Ge–H stretches of vinylgermane with 2 quanta

In vinylgermane (SMILES C=[CH][GeH3]), take 3 Ge–H bonds that share their Ge atom, namely those of the GeH₃ group, and no other motion. With Δrᵢ a bond's extension and Morse parameters a = 1.45 Å⁻¹, let xᵢ = aᵢΔrᵢ ∈ ℝ, pᵢ = −i∂/∂xᵢ and yᵢ = 1 − exp(−xᵢ). Masses, angles and B3LYP/def2-SVP force constants, rounded, give in cm⁻¹

H = 35.6(p₁² + p₂² + p₃²) − 0.32(p₁p₂ + p₁p₃) − 0.29p₂p₃ + 31900y₁² + 31600(y₂² + y₃²) + 160(y₁y₂ + y₁y₃) + 390y₂y₃.

With eigenvalues E₀ ≤ E₁ ≤ … counted by multiplicity, enclose the cluster E₄ to E₉, in which the bonds share 2 quanta. All claims are about this model, not about experiment.

Bounds, including derived ones and the highest Ritz value, are rounded outwards (lower ones down, upper ones up), and the fraction paid for each cross term is rounded up. Percentages come from the printed numbers.

Uncoupled, the Morse levels are 2131.328(v + ½) − 35.6(v + ½)² for bond 1 and 2121.283(v + ½) − 35.6(v + ½)² for bonds 2, 3. In products of those states the cluster's diagonal energies are 7209.9 for |200⟩; 7271.3 for |110⟩, |101⟩; 7190.0 for |020⟩, |002⟩; 7261.7 for |011⟩. Moving one quantum gives elements such as ⟨200|H|110⟩ = −2.7, ⟨110|H|101⟩ = 2.1, ⟨110|H|011⟩ = −2.0 and ⟨020|H|011⟩ = 2.9; for harmonic bonds 1 and 2 with a single quantum it would be −0.16·29.86 + 80/29.86 = −2.1, where 29.86 is the geometric mean of √(31900/35.6) and √(31600/35.6). The eigenvalues of this block are the usual local-mode estimate, and are not bounds.

To count levels, pay for each cross term out of its two squares (2|ab| ≤ a² + b²). That leaves 0.99 of the pᵢ² terms and (0.994, 0.99, 0.99) of the yᵢ² terms, so H is at least a sum of Morse oscillators with levels 2114.273(v + ½) − 35.244(v + ½)² for bond 1 and 2100.070(v + ½) − 35.244(v + ½)² for bonds 2, 3. It gives E₄ ≥ 7119.4, which is 70.2 too low. But it has just 10 states with at most 2 quanta, and the lowest of the others, |003⟩, proves E₁₀ ≥ 9008.

That is 1734 above the highest Ritz value in those 10 products, 7274.48, so Temple's inequality, with that Ritz vector's variance, gives E₉ ≥ 7274.16. For the other levels it would divide by spacings inside the cluster. Lehmann's method needs only the outer gap: if (H − λ)(H − 9008) is negative on a j-dimensional space, then E_(10−j) > λ. The table gives the distance between Lehmann's and Ritz's bounds before rounding (but with their floating-point margins), for three levels and for the widest in the cluster, which is also given relative to the cluster's spread of 84.7.

quanta in the basis | functions | E₀ | E₄ | E₉ | widest | widest/spread | time
≤ 2 | 10 | 0.0026 | 0.30 | 0.31 | 0.44 | 0.52% | 70 ms
≤ 4 | 35 | 1.3×10⁻⁵ | 0.029 | 0.030 | 0.041 | 0.048% | 80 ms
≤ 6 | 84 | 1.6×10⁻⁷ | 0.00031 | 0.00024 | 0.00033 | 0.00039% | 100 ms
≤ 8 | 165 | 6.3×10⁻⁸ | 5.1×10⁻⁶ | 3.1×10⁻⁶ | 5.1×10⁻⁶ | 6.0×10⁻⁶% | 400 ms

The best enclosures are 3160.39192 ≤ E₀ ≤ 3160.39193 and the following. The last column is the Ritz state's weight on products with all quanta in one bond, uncertified.

level | enclosure | block's eigenvalue | which is | weight
E₄ | [7189.64501, 7189.64503] | 7189.783 | too high | 1.00
E₅ | [7189.72246, 7189.72247] | 7189.865 | too high | 1.00
E₆ | [7209.51626, 7209.51627] | 7209.628 | too high | 1.00
E₇ | [7261.05314, 7261.05316] | 7261.206 | too high | 0.003
E₈ | [7269.19728, 7269.19729] | 7269.307 | too high | 0.001
E₉ | [7274.33513, 7274.33515] | 7274.454 | too high | 0.01

The same calculation encloses the lower clusters. The lowest 3 levels of a cluster span [12.956, 12.957] with 1 quantum and [19.871, 19.872] with 2. So for these Ge–H bonds the span provably grows from 1 to 2 quanta.

Gaps and ratios use the printed bounds unless stated. Intermediate decimals and uncertified values are each rounded from full precision.